Ground-space overlaps and the gap of a 5-state chain with a matrix-product ground state

On an infinite chain with the states |0⟩, |1⟩, |2⟩, |3⟩, |4⟩, Ω has amplitudes ⋯A(s₁)A(s₂)⋯, where
A(0) = [[1,−1,0], [1,0,0], [0,0,1]]
A(1) = [[1,0,0], [−2,2,0], [0,0,0]]
A(2) = [[0,0,1], [0,0,−1], [1,1,0]]
A(3) = [[2,1,0], [0,2,0], [0,0,1]]
A(4) = [[0,0,1], [0,0,1], [2,−1,0]]
In H = Σhᵢ, each h projects 2 adjacent sites on the kernel of their density matrix in Ω. Bound the bulk gap Δ.

All bounds are rounded outwards (lower ones down, upper ones up). Percentages come from the printed bounds.

The entries of A(s₁)A(s₂) give the 2-site states that occur in Ω:
(1,1): 3|01⟩ + 2|03⟩ + |10⟩ + |11⟩ + 2|13⟩ + |22⟩ + 2|24⟩ + 3|30⟩ + 4|33⟩ + |42⟩ + 2|44⟩
(1,2): −|00⟩ − 2|01⟩ − |03⟩ − |10⟩ + |13⟩ + |22⟩ − |24⟩ − 2|30⟩ + 2|31⟩ + 4|33⟩ + |42⟩ − |44⟩
(1,3): 2|02⟩ + |12⟩ + |14⟩ + |20⟩ + |23⟩ + |32⟩ + 3|34⟩ + |40⟩ + |43⟩
(2,1): |00⟩ + |01⟩ + 2|03⟩ − 6|11⟩ − 4|13⟩ − |22⟩ − 2|24⟩ + 2|30⟩ − 4|31⟩ + |42⟩ + 2|44⟩
(2,2): −|00⟩ + |03⟩ + 2|10⟩ + 4|11⟩ + 2|13⟩ − |22⟩ + |24⟩ + 4|31⟩ + 4|33⟩ + |42⟩ − |44⟩
(2,3): |02⟩ + |04⟩ − 4|12⟩ − |20⟩ − |23⟩ − 2|32⟩ + 2|34⟩ + |40⟩ + |43⟩
(3,1): |02⟩ + 2|04⟩ + 2|20⟩ − |21⟩ + 2|23⟩ + |32⟩ + 2|34⟩ + |40⟩ + 4|41⟩ + 4|43⟩
(3,2): |02⟩ − |04⟩ − |20⟩ + 2|21⟩ + 3|23⟩ + |32⟩ − |34⟩ − 2|40⟩ − 2|41⟩
(3,3): |00⟩ + |03⟩ + 2|24⟩ + |30⟩ + |33⟩ + 3|42⟩ + |44⟩
They span 9 of 25 dimensions. Products of length 2 span all 3×3 matrices and 3 sites have exactly 9 zero-energy states. So on any longer stretch those differ only by their end indices, and Ω is the infinite chain's only one.

Lower bounds. Let εₘ be the least nonzero level of m consecutive terms with open ends. Terms more than 1 apart commute, so their products are ≥ 0, and ‖h‖ ≤ 1. Squaring the block and adding its translates, as Knabe did, then gives Δ ≥ (mεₘ − 1)/(m − 1), which no length below makes positive. A semidefinite program also looks for a γ for which H² − γH splits into positive m-term pieces and positive distant products, so Δ ≥ γ.
m | largest matrix | εₘ ≥ | unknowns in the program | γ | seconds
2 | 63 | 0.0890 | 72 | fails (≈ −0.50) | 0.1
3 | 313 | 0.0706 | – | not run | 0.2

The transfer map E(X) = ΣA(s)XA(s)ᵀ is [[6,1,1,2,2], [−1,6,−1,2,0], [−1,−1,6,2,0], [5,−4,−4,8,2], [5,−1,−1,2,2]] on X₁₁,X₁₂,X₂₁,X₂₂,X₃₃ and [[3,0,3,0], [1,2,1,−2], [3,0,3,0], [1,−2,1,2]] on X₁₃,X₂₃,X₃₁,X₃₂. From x²(x − 4)(x − 6)(x − 7)(x − 11)(x³ − 10x² + 40x − 12) = 0 its top eigenvalue is λ = 11, with left eigenvector L = [[58,−15,0], [−15,32,0], [0,0,20]] and right R = [[10,3,0], [3,14,0], [0,0,8]]. The next in modulus is 7, so the correlation length is 2.21.

Inner products of n-site ground states are entries of Eⁿ, here block by block:
E²: [[54,1,1,36,20], [−1,28,−21,24,2], [−1,−21,28,24,2], [88,−49,−49,62,30], [52,−10,−10,26,18]]; [[18,0,18,0], [6,8,6,−8], [18,0,18,0], [6,−8,6,8]]
E³: [[602,−105,−105,440,220], [117,90,−253,208,50], [117,−253,90,208,50], [1086,−435,−435,536,360], [552,−120,−120,308,192]]; [[108,0,108,0], [36,32,36,−32], [108,0,108,0], [36,−32,36,32]]
They fix δ = ‖G_XY G_YZ − G_XYZ‖, where G projects on the zero-energy states of adjacent stretches X, Y, Z. Following Fannes, Nachtergaele and Werner, cover the chain by blocks XY of m terms, s = |X| = |Z| sites apart. Each is at least εₘ(1 − G), and those projectors add up to an operator with gap at least 1 − 2δ. Averaging over the s placements gives Δ ≥ (s/m)εₘ(1 − 2δ):
2+1+2 sites: δ ≤ 0.817, no bound
2+2+2 sites: δ ≤ 0.498, Δ ≥ (2/3)·0.0706·0.004 ≥ 0.000188
Nachtergaele's martingale method instead sorts an excitation by the leftmost site Z at which it leaves the ground space. If YZ has n sites and m terms, X is infinite and δ√n < 1, then Δ ≥ εₘ(1 − δ√n)²/m:
∞+2+1 sites: δ ≤ 0.448, δ√3 ≤ 0.776, Δ ≥ 0.0890·0.224²/2 ≥ 0.00223
∞+3+1 sites: δ ≤ 0.282, δ√4 ≤ 0.564, Δ ≥ 0.0706·0.436²/3 ≥ 0.00447

One site has density matrix [[1314,348,0,511,0], [348,3304,0,2742,0], [0,0,1560,0,388], [511,2742,0,4580,0], [0,0,388,0,1320]]/12078. A single mode Σₓe^(ikx)(Oₓ − ⟨O⟩)Ω is orthogonal to Ω, so Δ is at most its energy f/S, where f and S are the Fourier sums over all x of ⟨O₀†HOₓ⟩ and of the connected Cₓ = ⟨O₀†Oₓ⟩. Cₓ and S come from unrounded values. The 9 best distinct bounds from the |s⟩⟨t|, with k the best multiple of π/2 or π/3 for each O:
O | ⟨O⟩ | C₀, C₁, C₂ | f | k | S | Δ ≤
|0⟩⟨1| | 58/2013 | 0.273, 0.0229, 0.0168 | 0.358 − 0.0936 cos k | 0 | 0.406 | 0.652
|0⟩⟨3| | 0.0423 | 0.377, 0.0326, 0.0206 | 0.5137 − 0.1255 cos k | 0 | 0.5561 | 0.699
|1⟩⟨0| | 58/2013 | 0.108, 0.0229, 0.0168 | 0.1023 − 0.02318 cos k | 0 | 0.2411 | 0.329
|1⟩⟨1| | 0.274 | 0.199, 0.0463, 0.00559 | 0.1950 − 0.006732 cos k | 0 | 0.2683 | 0.702
|2⟩⟨3| | 0 | 0.379, 0.0216, 0.0197 | 0.368 − 0.0845 cos k | 0 | 0.506 | 0.561
|3⟩⟨0| | 0.0423 | 0.107, 0.0326, 0.0206 | 0.08295 − 0.02179 cos k | 0 | 0.2857 | 0.215
|3⟩⟨2| | 0 | 260/2013, 0.0216, 0.0197 | 0.1143 − 0.01866 cos k | 0 | 0.2562 | 0.374
|3⟩⟨3| | 0.379 | 0.235, 0.0595, 0.0170 | 0.2199 − 0.02374 cos k | 0 | 0.3660 | 0.536
|3⟩⟨4| | 0 | 20/183, 148/7381, 0.0133 | 0.0884 − 0.0111 cos k | 0 | 0.204 | 0.379
Optimizing a plane wave of one tensor that replaces the A's on 1, 2, 3 sites (36, 180, 900 parameters, 6 s) gives Δ ≤ 0.0714, 0.0611, 0.0589 at k = 0.

So 0.00447 ≤ Δ ≤ 0.0589, a width of 92% of the upper bound. Overlapping blocks reach 0.32% of the upper bound, and the martingale method 7.6%.